Partition function of an Ising antiferromagnet on a small-world ring

Spins σ = ±1 on sites a to h have H = −ΣJσσ′ over 14 bonds.
J = −1: ab, af, ah, bc, be, cd, ch, de, dg, dh, ef, eg, fg, gh
Bound ln Z at kT = 2.

Bounds are rounded outwards (lower ones down, upper ones up), and the gaps between them come from the printed numbers.

As a trial state, keep only the tree ab, af, ah, bc, be, de, gh. Correlations multiply along it, with t = tanh(1/2) = 0.4621, so the other bonds' J⟨σσ⟩ are: cd via be, t³; ch via ba, t³; dg via ebah, t⁵; dh via eba, −t⁴; ef via ba, t³; eg via bah, −t⁴; fg via ah, t³. Gibbs–Bogoliubov adds (4t³ − 2t⁴ + t⁵)/T to 8 ln 2 + 7 ln cosh(1/2), so ln Z ≥ 6.548. Retuning the tree's correlations gives 6.659, with bc moving most, to −0.72.

If a random tree contains each bond with probability ρ, then H is the mean of tree models with couplings J/ρ, and convexity bounds ln Z from above. With the two trees
ab, ah, ch, de, ef, eg, gh
af, bc, be, cd, dg, dh, fg
equally likely, ln Z ≤ 8 ln 2 + 7 ln cosh(1) ≤ 8.582. Over all 1,170 spanning trees, ρ is the effective resistance: it runs from 83/195 on dh to 112/195 on af. That gives 8.598.

Any n sites can hold Σρ ≤ n − 1, and within that limit the best ρ evens out |J|/ρ. The densest part is the whole graph, with Σ|J| = 14 for seven tree bonds. So ln Z ≤ 8 ln 2 + 7 ln cosh(1) ≤ 8.582, whatever the signs.

Splitting Z by the relative signs of some spins merges them into one, which feels the sum of their fields. Each line bounds one branch's ln Z with its own best ρ, after any constant ΣJσσ′/T among the merged spins.
d = g: field −c − 2e − f − 2h; −1/2 + 7 ln 2 + 6 ln cosh(13/12) ≤ 7.344
d = −g: field −c + f; 1/2 + 7 ln 2 + 6 ln cosh(3/4) ≤ 6.902
d = g = e: field −b − c − 2f − 2h; −3/2 + 6 ln 2 + 5 ln cosh(11/10) ≤ 5.2186
d = g = −e: field b − c − 2h; 1/2 + 6 ln 2 + 4 ln cosh(1) + ln cosh(1/2) ≤ 6.5142
d = −g = e: field −b − c; 1/2 + 6 ln 2 + 4 ln cosh(3/4) + ln cosh(1/2) ≤ 5.8121
d = −g = −e: field b − c + 2f; 1/2 + 6 ln 2 + ln cosh(1) + 4 ln cosh(7/8) ≤ 6.4610
d = g = e = c: field −2b − 2f − 3h; −2 + 5 ln 2 + ln cosh(3/2) + 3 ln cosh(7/6) ≤ 4.020
d = g = e = −c: field −2f − h; −1 + 5 ln 2 + ln cosh(1) + 2 ln cosh(3/4) + ln cosh(1/2) ≤ 3.537
d = g = −e = c: field −3h; 5 ln 2 + ln cosh(3/2) + 3 ln cosh(1/2) ≤ 4.682
d = g = −e = −c: field 2b − h; 1 + 5 ln 2 + ln cosh(1) + 2 ln cosh(3/4) + ln cosh(1/2) ≤ 5.537
d = −g = e = c: field −2b − h; 5 ln 2 + ln cosh(1) + 2 ln cosh(3/4) + ln cosh(1/2) ≤ 4.537
d = −g = e = −c: field h; 1 + 5 ln 2 + 4 ln cosh(1/2) ≤ 4.947
d = −g = −e = c: field 2f − h; 5 ln 2 + ln cosh(1) + 2 ln cosh(3/4) + ln cosh(1/2) ≤ 4.537
d = −g = −e = −c: field 2b + 2f + h; 1 + 5 ln 2 + 4 ln cosh(1) ≤ 6.201
The table sums Z over these branches and those of further splits, giving each its own retuned tree for the lower bound. The spins are picked greedily for the upper bound, in an untimed search. Gaps are relative to ln Z − 8 ln 2, which by enumeration is 1.473.
spins merged | ln Z ≥ | ln Z ≤ | gap | time
dg | 6.701 | 7.841 | 77% | 0.07 s
dge | 6.868 | 7.514 | 44% | 0.1 s
dgec | 6.960 | 7.149 | 13% | 0.1 s
dgeca | 7.017 | 7.018 | 0.068% | 0.03 s

Of four rings of 3 bonds, all are frustrated; of seven rings of 4 bonds, none is frustrated. Enumeration gives the levels −10 (×2), −6 (×16), −4 (×40), −2 (×46), … and ln Z = 7.018. Bethe's choice ρ = 1 gives 7.227, which the bounds already show to be too high. At other temperatures, without branching, ln Z is bounded as follows.
T | tree ≥ | exact | reweighted ≤
8 | 5.60 | 5.65 | 5.77
4 | 5.77 | 5.94 | 6.39
1 | 10.79 | 10.88 | 14.83
1/2 | 20.69 | 20.70 | 28.70